A two-dimensional donor with Rashba and Dresselhaus couplings, in a Zeeman field

In effective atomic units, H = ½p² + 2σ_xp_y − σ_yp_x − 2σ_z − 1/r, with Pauli matrices σ. The Rashba and Dresselhaus constants are 1.5 and 0.5, with x along [110]. Enclose E, the lowest level with J_z = L_z + σ_z/2 ≡ 1/2 mod 2, in the 2D continuum.

Bounds, including intermediate ones, are rounded outwards (lower ones down, upper ones up). Gaps and percentages come from the printed numbers.

Without the attraction, H₀ has the lowest band ½p² − √((2p_y)² + p_x² + 2²). At its minimum the spin makes an angle with the field whose cosine is 0.5, and the energy is E₀ = −2²/2 − 2²/8 = −2.5.

Absorbing the coupling into a matrix gauge field costs at most (1 + 4)/2, so the diamagnetic inequality gives E ≥ −2 − 2.5 − 2 = −6.5. Giving 0.25p² to the attraction puts its lowest level in this sector, n = 1/2, at −2/0.5. Then the band of H₀ − 0.25p² starts at −2²/1 − 0.5·2²/8 = −4.25. Together, E ≥ −8.250. From above, the trial function e^(−λr) with n, m, spin = 1/2, 0, ↑ has ⟨H⟩ = 0.5λ² − 2λ − 2, and λ = 2 gives E ≤ −4.

To prove E ≥ ε, show that H − ε has no negative eigenvalue. For a share t of the kinetic energy, write H − ε = [t(p² + λ²)/2 − 1/r] + W. The bracket is diagonal in the Sturmians, which are Coulomb functions with the common exponent λ and ⟨1/r⟩ = 1. Its entries are tλn − 1, with n = radial nodes + |m| + ½, so only the first few are negative. If W ≥ 0, then W ≥ WP(PWP)⁻¹PW for any projector P (Aronszajn), and with P on a few Sturmians that leaves a finite matrix. For one function φ, with w = ⟨s, Wφ⟩ on each Sturmian s, the determinant changes sign, so that one negative eigenvalue is lifted, if ⟨φ, Wφ⟩ + Σw²/(tλn − 1) < 0. Sturmians left out of a table have w = 0.

Take t = 0.4, λ = 3.5 and ε = −6.18. Then the band of H₀ − 0.2p² starts at −2²/1.2 − 0.6·2²/8 = −109/30. That is at least ε + tλ²/2 = −3.73, so W ≥ 0. For the single Sturmian φ with n, m, spin = 1/2, 0, ↑,
  Wφ = [1.05/r + 0.055 + 2σ_xp_y − σ_yp_x − 2σ_z]φ.
The table has each operator's element between s and φ at λ = 1. By scaling, w is their sum with the weights 0.055/3.5 ≈ 0.015714, 2, −1 and −2/3.5 ≈ −0.57143, plus 1.05 for s = φ.
s (n, m, spin) | overlap | σ_xp_y | σ_yp_x | σ_z | w | tλn − 1 | w²/(tλn − 1)
1/2, 0, ↑ | 1/2 | 0 | 0 | 1/2 | 0.77214 | −0.3 | −1.9873
3/2, 0, ↑ | −1/2 | 0 | 0 | −1/2 | 0.27786 | 1.1 | 0.070187
3/2, 1, ↓ | 0 | √2/4 | −√2/4 | 0 | 1.0607 | 1.1 | 1.0228
3/2, −1, ↓ | 0 | −√2/4 | −√2/4 | 0 | −0.35355 | 1.1 | 0.11363
The last column and ⟨φ, Wφ⟩ = 0.77214 add up to −0.0085 < 0. That lifts the bracket's only negative entry, so E ≥ −6.18.

A mixture φ = Σ c·s does better, at t = 0.39, λ = 3 and ε = −5.4. Then the band of H₀ − 0.195p² starts at −2²/1.22 − 0.61·2²/8 ≥ −3.58369. That covers ε + tλ²/2 = −3.645. With ⟨X⟩ for ⟨s, Xφ⟩ at λ = 3,
  w = ⟨s, Wφ⟩ = 1.83·n·c + 0.9⟨1⟩ + 2⟨σ_xp_y⟩ − ⟨σ_yp_x⟩ − 2⟨σ_z⟩.
s (n, m, spin) | c | ⟨1⟩ | ⟨σ_xp_y⟩ | ⟨σ_yp_x⟩ | ⟨σ_z⟩ | w | tλn − 1 | w²/(tλn − 1)
1/2, 0, ↑ | 15 | 2.6667 | −1.4142 | 0.70711 | 2.6667 | 7.2561 | −0.415 | −126.87
3/2, 0, ↑ | −1 | −3.0000 | 0 | 0 | −3.0000 | 0.55500 | 0.755 | 0.408
3/2, 1, ↓ | −3 | −1.5000 | 5.3033 | −5.3033 | 1.5000 | 3.3249 | 0.755 | 14.642
3/2, −1, ↓ | 1 | 0.50000 | −5.3033 | −5.3033 | −0.50000 | −1.1083 | 0.755 | 1.6269
5/2, 0, ↑ | 0 | 0.33333 | 1.4142 | −0.70711 | 0.33333 | 3.1688 | 1.925 | 5.2163
5/2, 1, ↓ | 0 | 0.866025 | −0.612372 | 0.612372 | −0.866025 | 0.67436 | 1.925 | 0.236
5/2, −1, ↓ | 0 | −0.288675 | 0.612372 | 0.612372 | 0.288675 | −0.22479 | 1.925 | 0.0262
5/2, 2, ↑ | 0 | 0 | −2.5981 | −2.5981 | 0 | −2.5981 | 1.925 | 3.5066
5/2, −2, ↑ | 0 | 0 | −0.86603 | 0.86603 | 0 | −2.5981 | 1.925 | 3.5066
Here Σ cw = 97.20 and the last column sums to −97.70. Their total is negative, so E ≥ −5.4.

Now P takes all Sturmians with n ≤ N. The upper bound is Rayleigh–Ritz's in the same shells, with its own λ, and both are checked in interval arithmetic.
N | functions | λ | t | lower | upper | gap/binding | seconds, given λ
1/2 | 1 | 3.5 | 0.4 | −6.17 | −4.0 | 0.77 | 0.009
3/2 | 4 | 3 | 0.39 | −5.388 | −5.16 | 0.081 | 0.009
5/2 | 9 | 3 | 0.388 | −5.326 | −5.283 | 0.015 | 0.01
9/2 | 25 | 3 | 0.386 | −5.30961 | −5.30893 | 2.4e-4 | 0.01
13/2 | 49 | 3 | 0.386 | −5.3093731 | −5.3093632 | 3.5e-6 | 0.02
19/2 | 100 | 3 | 0.38 | −5.309369702 | −5.309369682 | 7.1e-9 | 0.02
The binding energy obeys 2.809369682 ≤ E₀ − E ≤ 2.809369702, and relative gaps use its lower end. The earlier lower bounds fall short of the best upper one by 42% (diamagnetic inequality), 105% (shared kinetic energy), 31% (one-function projection) and 3.2% (mixture).

Perturbation theory from −2 adds −2 at first order, and −2.5 (|m| = 1) at second order. Its total, −6.50, is below the best lower bound by 42% of the binding energy.

Keeping only the lowest angular momenta, at N = 9/2 and the same λ, with t searched afresh:
max abs(m) | its weight in ψ at N = 19/2 (uncertified) | lower | upper
0 | 0.8296 | −6.14 | −3.9
1 | 0.1474 | −5.361 | −5.211
2 | 0.0209 | −5.3192 | −5.294
3 | 0.0019 | −5.30997 | −5.3079

The best Ritz function's moments (uncertified), with the first trial's in brackets, are ⟨1/r⟩ ≈ 4.79 (4.00), ⟨r⟩ ≈ 0.394 (0.500), ⟨σ_xp_y⟩ ≈ −1.31 (0), ⟨σ_yp_x⟩ ≈ 0.398 (0) and ⟨σ_z⟩ ≈ 0.701 (1.00).

Other levels, bounded the same way:
sector | level | lower | upper | level − E ≥ | ≤
J_z ≡ −1/2 mod 2 | 1 | −4.0112 | −4.0111 | 1.2981 | 1.2983

The sector's lowest level of H + gσ_z is concave in g, and its slope is the mean ⟨σ_z⟩. So the chords between lower bounds at ±g and E ≤ −5.309369682 enclose that mean.
g | lower at g | lower at −g | mean ≥ | ≤
0.6 | −4.910410283 | −5.748528770 | 0.664 | 0.732
0.06 | −5.267491705 | −5.351647730 | 0.6979 | 0.7047
0.006 | −5.305163728 | −5.313579675 | 0.70099 | 0.70167